Onsager's bound for 41 ions in a round harmonic trap

41 classical point ions move in three dimensions: 6 of kind A (charge q = 1, stiffness s = 1), 10 of kind B (charge q = 1, stiffness s = 3) and 25 of kind C (charge q = 1, stiffness s = 8). A pair at distance r has the energy qq′/r, and the trap gives each particle qsρ²/2, where ρ is its distance from the centre. Enclose the lowest energy E₀.

Bounds are rounded outwards (lower ones down, upper ones up). Percentage gaps come from the printed bounds.

Onsager's idea is to smear each charge over a ball of radius a. By Newton's theorem that can only lower the repulsions, and it adds the self-energy 3q²/(5a). The result is a charged fluid, whose energy is convex in its density, so it can't lie below the fluid's equilibrium.

The fluid. A layer that encloses the charge y balances at ρ³ = y/s, and adds (3/2)(sy²)^(1/3) per unit charge, whose integral is 0.9(sy⁵)^(1/3). Stiffer kinds lie inside, with empty gaps between them.
kind | y | ρ | energy
C | 0 to 25 | 0 to 1.462 | 384.74
B | 25 to 35 | 2.027 to 2.268 | 208.66
A | 35 to 41 | 3.271 to 3.448 | 101.70
The total is 695.10.

Smearing also raises a particle's trap energy by (3/10)qsa². The two costs are least at a³ = q/s, when the ball has the fluid's density, and then total 0.9q²/a. The table uses the unrounded a.
kind | a | cost each | cost in all
A | 1 | 0.9 | 5.40
B | 0.6934 | 1.29802 | 12.98
C | 0.5 | 1.8 | 45.00
Subtracting 63.38 gives E₀ ≥ 631.72.

The best of 300 numerical descents gives 631.72 ≤ E₀ ≤ 640.05. Its particles lie at these ρ:
kind | fluid | crystal | 2a | median distance to the nearest particle of any kind
A | 3.27–3.45 | 6 at 3.25–3.27 | 2.00 | 2.19
B | 2.03–2.27 | 10 at 2.11–2.12 | 1.39 | 1.25
C | 0.00–1.46 | 2 at 0.34, 23 at 1.02–1.17 | 1.00 | 0.80

Overlapping balls account for 2.1% of the gap (uncertified, from unrounded values): 71 CC pairs within 1.00, the closest at 0.68. The rest is the smeared crystal's energy above the fluid's. Relative to the correlation energy, 55.05, by which the crystal undercuts the 695.10 of the fluid, the gap is 15%. Other shapes, each at its best size, do no better:
smearing | lower bound | gap
hollow spheres | 628.5 | 21%
Gaussian clouds | 629.5 | 19%
balls of one radius, 0.558 | 628.9 | 20%

By the virial theorem the trap holds a third of E₀, so in any ground state its energy is between 210.57 and 213.35.